Quenched free energy of a disordered three-state Potts ladder

Each site of an infinite two-leg ladder has one of three colours. A step adds a rung, with weight u if its colours agree or v if not, times x for each leg along which the colour repeats. Steps are independently of type A with (u, v) = (3, 1) or B with (u, v) = (1, 3), with probabilities 2/3 and 1/3, and x = 3 throughout. Bound γ = lim ⟨ln Z⟩/N = −βf per step.

Bounds are rounded outwards (lower ones down, upper ones up), as are the least and greatest ratios below. Gaps come from the printed numbers.

The state is the last rung, alike or unlike. From the old state (row) to the new (column), the transfer matrices are A = [33 14; 21 18] and B = [11 42; 7 54].

By Jensen, averaging Z itself bounds γ from above: (2/3)A + (1/3)B = [77 70; 49 90]/3 has the characteristic polynomial 9λ² − 501λ + 3500 and top eigenvalue (167 + √13889)/6 ≈ 47.4753, so γ ≤ 3.8603. Multiplying each type's matrix by some c > 0 only adds ⟨ln c⟩ to γ, but can improve this annealed bound (Morita). Annealing shifts the types' frequencies to 0.603 and 0.397, and c = (9, 7) counters that. It gives [671 546; 427 702]/3, with eigenvalue (1373 + √933529)/6 ≈ 389.8655, and subtracting (2/3) ln 9 + (1/3) ln 7 leaves γ ≤ 3.8524. Such weights on runs of 2, 3 and 4 steps give 3.851745, 3.8517321 and 3.8517318. From below, ln Z is convex in the entries' logarithms, so each entry may be replaced by its geometric mean: [22.8809 20.1915; 14.5606 25.9605] has eigenvalue 41.6361, and γ ≥ 3.7289.

End the product of matrices with the column e = (1, 1), which doesn't change γ. A step M after the k steps W multiplies Z by a weighted mean of the ratios of WMe's components to We's, whatever came earlier. So the mean logarithms of the least and greatest ratio bound γ.
k = 0: Ae = (47, 39): 39 to 47; Be = (53, 61): 53 to 61. So (2/3) ln 39 + (1/3) ln 53 ≤ γ ≤ (2/3) ln 47 + (1/3) ln 61, or 3.765 ≤ γ ≤ 3.938.
k = 1: AAe = (2097, 1689): 563/13 to 2097/47; ABe = (2603, 2211): 2603/47 to 737/13; BAe = (2155, 2435): 2435/61 to 2155/53; BBe = (3145, 3665): 3145/53 to 3665/61. So (4/9) ln(563/13) + (2/9) ln(2603/47) + (2/9) ln(2435/61) + (1/9) ln(3145/53) ≤ γ ≤ (4/9) ln(2097/47) + (2/9) ln(737/13) + (2/9) ln(2155/53) + (1/9) ln(3665/61), or 3.839 ≤ γ ≤ 3.864.
k = 2: AAAe = (92847, 74439): 44.072 to 44.277; AABe = (116853, 94461): 55.723 to 55.928; ABAe = (105205, 89085): 40.291 to 40.417; ABBe = (155095, 132015): 59.583 to 59.709; BAAe = (94005, 105885): 43.484 to 43.622; BABe = (121495, 137615): 56.378 to 56.516; BBAe = (125975, 146575): 39.993 to 40.056; BBBe = (188525, 219925): 59.944 to 60.007. The unrounded ratios give 3.8500 ≤ γ ≤ 3.8535.
k = 3: AAAAe = (4106097, 3289689): 44.193 to 44.225; AAABe = (5178603, 4154211): 55.775 to 55.807; AABAe = (4718955, 3812835): 40.364 to 40.384; AABBe = (6966345, 5633265): 59.616 to 59.636; ABAAe = (4584555, 3880035): 43.554 to 43.578; ABABe = (5935945, 5028465): 56.422 to 56.446; ABBAe = (6209225, 5283825): 40.024 to 40.035; ABBBe = (9300275, 7917675): 59.965 to 59.976; BAAAe = (4147755, 4669635): 44.101 to 44.123; BAABe = (5252745, 5918865): 55.877 to 55.899; BABAe = (4898825, 5547025): 40.308 to 40.322; BABBe = (7250675, 8214475): 59.678 to 59.692; BBAAe = (5481225, 6375825): 43.498 to 43.511; BBABe = (7116275, 8281675): 56.489 to 56.502; BBBAe = (7541875, 8796875): 39.999 to 40.005; BBBBe = (11310625, 13195625): 59.995 to 60.001. The unrounded ratios give 3.85150 ≤ γ ≤ 3.85197.

Gaps are relative to the plain annealed bound's excess over the last row's midpoint, 0.0086.
k | sequences | γ ≥ | γ ≤ | gap | time
3 | 16 | 3.85150 | 3.85197 | 5.5% | <0.01 s
4 | 32 | 3.851700 | 3.851764 | 0.74% | <0.01 s
5 | 64 | 3.8517273 | 3.8517363 | 0.10% | <0.01 s
6 | 128 | 3.8517311 | 3.8517324 | 0.015% | <0.01 s
7 | 256 | 3.85173165 | 3.85173183 | 0.0021% | <0.01 s

The periodic chain ABA = [60195 45010; 50715 38370] grows at 3.8319 per step, below γ. Long pure stretches, with eigenvalues (51 + √1401)/2 and 60, give 3.8908, above γ.